Contact forces on a line: energy bounds for AAABC with masses 2 : 1 : 1

Particles on a continuous line, at zero total momentum, have H = Σpᵢ²/2mᵢ − Σgᵢⱼ δ(xᵢ − xⱼ), with ħ = 1, masses m_A = 2, m_B = 1 and m_C = 1, and couplings g_AA = 1, g_AB = 3, g_AC = 2 and g_BC = 1. Like particles are bosons. Bound the bottom E of the spectrum of AAABC, and test its stability.

Bounds given as decimals are rounded outwards (lower ones down, upper ones up), and decimal values of ε down. Percentages come from the printed numbers.

Pairs. If the kinetic energy is shared out as Σaᵢⱼpᵢⱼ², with pᵢⱼ conjugate to xᵢ − xⱼ, each attractive pair contributes at least −g²/4a. With μ the reduced mass, the naive a = 1/(8μ) drops the pairs' overall motion, and Hall and Post's a = (mᵢ + mⱼ)/(2μΣm) does not. Their optimized version also mixes spectators' momenta into each pᵢⱼ (particles are numbered alphabetically). Percentages are gaps to the best upper bound, relative to its size.
The attractive pairs AA, AB, AC and BC get a = (1/8, 3/16, 3/16, 1/4) and E ≥ 3 × (−2) + 3 × (−12) + 3 × (−16/3) − 1 = −59 (120%), or a = (1/4, 9/32, 9/32, 1/4) and E ≥ 3 × (−1) + 3 × (−8) + 3 × (−32/9) − 1 = −116/3 (44%). With p₁₂ = (p₁ − p₂)/2, p₁₄ = (p₁ − p₄)/2 + (1/13)p₅, p₁₅ = (p₁ − p₅)/2 + (2/17)(p₂ + p₃) + (3/17)p₄ and p₄₅ = (p₄ − p₅)/2 + (2/19)(p₁ + p₂ + p₃), the shares can be a = (0.1347, 0.4153, 0.3087, 0.1614), rounded down, and E ≥ −33.09 (23%).

Orderings. Cut space into the orderings of the particles, and split each contact's g into shares y and y′ for the two orderings that meet there. In one ordering, give the particles numbers u that step up by y from left to right. Completing the squares |∂ᵢΨ + 2mᵢuᵢΨ|², with Σmu shifted to 0, absorbs those shares and leaves the energy ε = −2[Σmu² − (Σmu)²/Σm], so E ≥ min ε. One choice is y = g/2. Another is Barta's, 2mᵢuᵢ = −∂ᵢ ln ψ for ψ = exp(−Σκᵢⱼ|xᵢ − xⱼ|) with κ = μg, and then ε is ψ's local energy. Mirror images are counted together.
Here κ = 1 (AA), 2 (AB), 4/3 (AC) and 1/2 (BC).
ordering | ε for y = g/2 | 2mu from ψ | its ε
AAABC | −279/16 | −16/3, −10/3, −4/3, 11/2, 9/2 | −427/12
AAACB | −183/16 | −16/3, −10/3, −4/3, 7/2, 13/2 | −451/12
AABAC | −735/16 | −16/3, −10/3, 3/2, 8/3, 9/2 | −275/12
AABCA | −503/16 | −16/3, −10/3, 3/2, 11/6, 16/3 | −713/36
AACAB | −471/16 | −16/3, −10/3, 5/6, 4/3, 13/2 | −1145/36
AACBA | −471/16 | −16/3, −10/3, 5/6, 5/2, 16/3 | −737/36
ABAAC | −159/4 | −16/3, −5/2, 2/3, 8/3, 9/2 | −89/4
ABACA | −911/16 | −16/3, −5/2, 2/3, 11/6, 16/3 | −689/36
ACAAB | −26 | −16/3, −11/6, −2/3, 4/3, 13/2 | −1097/36
BAAAC | −231/16 | −13/2, −4/3, 2/3, 8/3, 9/2 | −403/12
Halving is limited by ABACA, where u = (0, 3/2, 3, 4, 5) and E ≥ −2[345/4 − (43/2)²/8] = −911/16 (112%). Barta's choice is limited by AAACB, and gives E ≥ −451/12 (40%).

Best shares. Maximizing min ε, with y + y′ ≥ g at each contact, is a convex problem, whose solution is rounded here. The last column compares its multipliers with the orderings' probabilities in the best one-term trial state, each rounded so that they add up to 1.
ordering | y | ε | probability
AAABC | 0.5, 0.5, 2.5, −0.22 | −27.11 | 0.113 / 0.099
AAACB | 0.5, 0.5, 1.7, 1.22 | −27.18 | 0.086 / 0.074
AABAC | 0.5, 1.48, 0.5, 1.24 | −27.14 | 0.114 / 0.119
AABCA | 0.5, 1.69, 0.24, 0.76 | −27.11 | 0.076 / 0.088
AACAB | 0.5, 1.11, 0.3, 2.24 | −27.24 | 0.090 / 0.083
AACBA | 0.5, 1.22, 0.76, 0.76 | −27.11 | 0.072 / 0.083
ABAAC | 0.51, 1.52, 0.5, 1.37 | −27.27 | 0.121 / 0.130
ABACA | 0.65, 1.31, 0.78, 0.63 | −27.31 | 0.083 / 0.097
ACAAB | 0.55, 0.89, 0.5, 2.35 | −27.13 | 0.102 / 0.097
BAAAC | 2.49, 0.5, 0.5, 1.45 | −27.22 | 0.143 / 0.130
So E ≥ −27.31, and with six decimals in y, E ≥ −27.18 (1.2%, 0.1 s).

Upper bounds. The state exp(−Σ c × gap between neighbours) is continuous if each rate c depends only on the two groups that the gap separates, and an ordering then has weight Π1/c, as does its mirror image.
Barta's ψ has c = 16/3 (A|AABC), 13/2 (B|AAAC), 9/2 (C|AAAB), 26/3 (AA|ABC), 47/6 (AB|AAC), 43/6 (AC|AAB) and 10 (BC|AAA), and the weighted mean of its ε gives E ≤ −26.42. Rates (5.9, 5.9, 4.4, 9, 8.2, 7.7, 9.2) give −26.80, and a sum of six such terms gives −26.87 (2.9 s).

Result. The same method bounds the fragments, whose energies are the break-up thresholds. For the whole cluster, −27.18 ≤ E ≤ −26.87. The thresholds obey E(AAAB) ≥ −16.61, E(AABC) ≥ −14.37, E(AAB) + E(AC) ≥ −9.75 and E(AAAC) ≥ −9.12, and the rest are no lower than the last, so AAABC is stable by at least 10.